A Landau-level droplet of eight spin-polarized fermions at L = 45 with dipolar repulsion: bounds from smaller clusters

Eight spin-polarized fermions in the plane are restricted to one Landau level, with orbitals of angular momentum 0, 1, 2, … and total angular momentum L = 45, which leaves 230 states. A pair of relative angular momentum m (odd) has the energy V_m = 2(2m − 3)!!/(2m)!!, which is 1/r³ in the lowest level, scaled. Bound the least interaction energy E.

Bounds are rounded outwards (lower ones down, upper ones up), the certificate's constant down, and the first term of each S(x) up. Gaps come from the printed numbers.

The energy is Σ V_m n_m, where n_m ≥ 0 is the mean number of pairs with that m, so conditions on the n_m bound it from below. The m of the 28 pairs sum to 8/2 times the part of L that isn't in the centre of mass, so Σ m n_m ≤ 8·45/2 = 180, a mean m ≤ 45/7. The optimum, on the convex hull of V_m, is n₅ = 8 and n₇ = 20, with V₅ = 7/128 and V₇ = 33/1024, so E ≥ 8·(7/128) + 20·(33/1024) → 1.08.

The guiding-centre structure factor at wave number √x is a mean square. Averaged over directions, that says S(x) = 4 exp(x/2) + Σ n_m L_m(x) ≥ 0, with Laguerre's L_m. With the first term rounded up, that optimum has S(0.5) ≈ 5.14 + 8·(−0.446) + 20·(−0.518) ≈ −8.8. Imposing it at 19 points up to x = 5 gives 3.14, at n₁ ≈ 1.08, n₃ ≈ 14.93, n₉ ≈ 2.65, n₁₁ ≈ 7.44 and n₁₅ ≈ 1.90 (rounded afterwards). The rounded certificate is V_m ≥ 0.8028 − 0.06124 m + 1.068 L_m(0.6) + 0.234 L_m(1.5) + 0.05182 L_m(2) for m = 1, 3, …, 45, so E ≥ 28·0.8028 − 0.06124·180 − 1.068·5.4 − 0.234·8.47 − 0.05182·10.88 ≥ 3.14.

Clusters give another bound. Let e_k(M) be the least energy of k particles with angular momentum M. Any k of the eight have the same energy per pair as the whole, and a mean internal M ≤ 45(k − 1)/7, so the lower convex hull of e_k over all M ≤ 45 bounds that energy. Only M near the mean are listed, but the hull also takes in the others, bounded by diagonalization or by the hull for k − 1.
k = 3, mean M ≤ 90/7: for M = 8 to 17, e₃ ≥ 0.8276, 0.252, 0.252, 0.2473, 0.1508, 0.1508, 0.1508, 0.1009, 0.1009, 0.1009. The hull rests on M = 12 and 15, so E ≥ (28/3)·[(5/7)·0.1508 + (2/7)·0.1009] ≥ 1.27.
k = 4, mean M ≤ 135/7: for M = 15 to 24, e₄ ≥ 0.914, 0.914, 0.914, 0.4062, 0.4062, 0.3938, 0.3708, 0.2854, 0.2854, 0.2782. The hull rests on M = 18 and 22, so E ≥ (28/6)·[(19/28)·0.4062 + (9/28)·0.2854] ≥ 1.71.
k = 5, mean M ≤ 180/7: for M = 21 to 30, e₅ ≥ 1.9835, 1.6426, 1.6426, 1.641, 1.074, 1.074, 1.0551, 1.0537, 1.0416, 0.5777. The hull rests on M = 25 and 30, so E ≥ (28/10)·[(6/7)·1.074 + (1/7)·0.5777] ≥ 2.80.
k = 6, mean M ≤ 225/7: for M = 28 to 37, e₆ ≥ 3.3305, 3.0272, 2.4471, 2.4471, 2.4471, 2.1144, 2.1144, 1.7007, 1.7007, 1.7007. The hull rests on M = 30 and 35, so E ≥ (28/15)·[(4/7)·2.4471 + (3/7)·1.7007] ≥ 3.97.
k = 7, mean M ≤ 270/7: for M = 34 to 43, e₇ ≥ 4.9788, 4.8001, 4.3701, 4.3701, 4.1076, 3.5465, 3.5465, 3.3928, 3.3928, 3.2392. The hull rests on M = 33 and 39, so E ≥ (28/21)·[(1/14)·4.9788 + (13/14)·3.5465] ≥ 4.86.

From above, the best single configuration, in the orbitals 0, 1, 4, 6, 7, 8, 9, 10, has n₁, n₃, …, n₁₅ ≈ 5.89, 5.92, 4.50, 3.41, 1.96, 1.74, 1.85, 1.46 and, from all its unrounded n_m, E ≤ 7.11. Diagonalization gives 4.67, 6.82, 4.55, 3.21, 2.40, 1.99, 1.72, 1.32 and E ≤ 6.01.
bound | largest matrix | E ≥ | gap/6.01 | time
pairs | 1 | 1.08 | 82% | –
pairs and S(x) | 1 | 3.14 | 48% | 40 ms
k = 3 | 24 | 1.27 | 79% | 10 ms
k = 4 | 120 | 1.71 | 72% | 30 ms
k = 5 | 603 | 2.80 | 53% | 0.2 s
k = 6 | 931 | 3.97 | 34% | 0.8 s
k = 7 | 733 | 4.86 | 19% | 0.3 s

For L = 42 to 47, the best of these methods, rerun at each L, put E in [5.68, 6.55], [5.41, 6.55], [5.13, 6.40], [4.86, 6.01], [4.63, 5.47], [4.43, 5.47].